Bottom of the lowest band, from local energies, in a body-centred tetragonal lattice with space group I4

A particle in the infinite continuum has H = −∇² + V, where

V = −3 C₁ + 2 C₂
C₁ = cos x cos z + cos y cos z
C₂ = cos(2x + y) sin z + cos(x − 2y) sin z

The coordinates are the phases bᵢ·r of the conventional cell's reciprocal basis, so ∇² = ∂x² + ∂y² + 0.75∂z², with energies in units of ħ²b₁²/2m. Reciprocal vectors G = (h, j, l) have integer entries with h + j + l even, and |G|² = h² + j² + 0.75l². Bound the least energy E₀, which is measured from V's mean.

Bounds and percentage ranges are rounded outwards (lower limits down, upper ones up). Percentages come from the printed numbers.

Term by term V ≥ −(3×2 + 2×2) = −10, and subdividing the cell proves V ≥ v = −7.22. To improve on E₀ ≥ −7.22, write H = (∇ + ∇S)†·(∇ + ∇S) + ε, with S real and periodic. Here ε = V + ∇²S − |∇S|² is the local energy of exp(−S). The first term is nonnegative and annihilates exp(−S), so min ε ≤ E₀ ≤ max ε (Barta).

Build S from C₁ and C₂. Each symmetrized wave C below has −∇²C = tC, so its coefficient in ∇Cᵢ·∇Cⱼ is that in CᵢCⱼ times (tᵢ + tⱼ − t)/2.

wave | t | size at most
C₁ | 1.75 | 2
C₂ | 5.75 | 2
C₃ = cos x cos y | 2 | 1
C₄ = cos 2z | 3 | 1
C₅ = cos 2x + cos 2y | 4 | 2
C₆ = cos x cos y cos 2z | 5 | 1
C₇ = cos x cos y sin 2z | 5 | 1
C₈ = cos 2x cos 2z + cos 2y cos 2z | 7 | 2
C₉ = cos 2x sin 2z + cos 2y sin 2z | 7 | 2
C₁₀ = cos(3x − y) + cos(x + 3y) | 10 | 2
C₁₁ = cos 2x cos 2y sin 2z | 11 | 1
C₁₂ = cos(3x + y) sin 2z + cos(x − 3y) sin 2z | 13 | 2
C₁₃ = cos(3x − y) cos 2z + cos(x + 3y) cos 2z | 13 | 2
C₁₄ = cos(4x + 2y) + cos(2x − 4y) | 20 | 2
C₁₅ = cos(4x + 2y) cos 2z + cos(2x − 4y) cos 2z | 23 | 2

C₁² = 1/2 + C₃ + (1/2) C₄ + (1/4) C₅ + C₆ + (1/4) C₈, so |∇C₁|² = 7/8 + (3/4) C₃ + (1/8) C₄ − (1/16) C₅ − (3/4) C₆ − (7/16) C₈
C₁C₂ = (1/2) C₇ + (1/4) C₉ + (1/2) C₁₁ + (1/4) C₁₂, so ∇C₁·∇C₂ = (5/8) C₇ + (1/16) C₉ − (7/8) C₁₁ − (11/16) C₁₂
C₂² = 1/2 − (1/2) C₄ + (1/2) C₁₀ − (1/2) C₁₃ + (1/4) C₁₄ − (1/4) C₁₅, so |∇C₂|² = 23/8 − (17/8) C₄ + (3/8) C₁₀ + (3/8) C₁₃ − (17/16) C₁₄ + (23/16) C₁₅

For S = s₁C₁ + s₂C₂, ε has mean −0.875 s₁² − 2.875 s₂², and its terms include C₁ times −3 − 1.75 s₁ and C₂ times 2 − 5.75 s₂.

The coefficients −12/7 and 8/23 would make ∇²S cancel V. Tuned for a term-by-term estimate, S = −0.22 C₁ + 0.34 C₂ gives
ε = −0.3747 − 2.615 C₁ + 0.045 C₂ − 0.0363 C₃ + 0.2396 C₄ + 0.003025 C₅ + 0.0363 C₆ + 0.0935 C₇ + 0.021175 C₈ + 0.00935 C₉ − 0.04335 C₁₀ − 0.1309 C₁₁ − 0.10285 C₁₂ − 0.04335 C₁₃ + 0.122825 C₁₄ − 0.166175 C₁₅.
The waves add up to at most 6.881 in size, so E₀ ≥ −7.26, which is no better than v.

Tuned for the true minimum, S = −0.77 C₁ + 0.27 C₂ gives
ε = −0.728375 − 1.6525 C₁ + 0.4475 C₂ − 0.444675 C₃ + 0.0808 C₄ + 0.03705625 C₅ + 0.444675 C₆ + 0.259875 C₇ + 0.25939375 C₈ + 0.0259875 C₉ − 0.0273375 C₁₀ − 0.363825 C₁₁ − 0.2858625 C₁₂ − 0.0273375 C₁₃ + 0.07745625 C₁₄ − 0.10479375 C₁₅.
At (0, 0, 0), ε ≈ −3.52, and subdivision proves −3.62 ≤ ε ≤ 3.5 everywhere.

Since min ε is concave in S, it can be maximized numerically, and then proved by subdivision. The listed waves join S in order of their terms' sizes in the last ε above. The shortfall is measured from the upper end of −2.642 ≤ E₀ ≤ −2.641, which Ritz's method and a Schur complement give in 453 fully symmetric functions (the ground state is positive, so it has that symmetry).

waves in S | rounded coefficients of C₁, C₂ | E₀ ≥ | relative shortfall | time
C₁ and C₂ | −0.76, 0.27 | −3.619 | 37% | 0.1 s
+ C₈, C₁₂ | −0.87, 0.35 | −3.405 | 29% | 0.4 s
+ C₃, C₆, C₁₁ | −1.1, 0.22 | −3.114 | 18% | 3.6 s
+ C₄, C₅, C₇, C₉, C₁₀, C₁₃, C₁₄, C₁₅ | −0.94, 0.25 | −2.959 | 12% | 0.8 s
+ 15 more from the previous row's ε | −1.0, 0.22 | −2.826 | 7.0% | 1.4 s

Add one wave to C₁ and C₂ and optimize again, for six of the 13 others. C₃ with a rounded coefficient of −0.55 gives E₀ ≥ −3.499 (removing 12% of the shortfall), C₆ with 0.14 gives −3.436 (19%), C₇ with 0.033 gives −3.568 (5.2%), C₈ with 0.048 gives −3.561 (5.9%), C₁₁ with −0.062 gives −3.570 (5.0%) and C₁₂ with −0.028 gives −3.417 (21%).

Second-order perturbation theory gives −3²×(1/2)/1.75 − 2²×(1/2)/5.75 ≈ −2.919, which is provably too low, by 10% to 11% of |E₀|.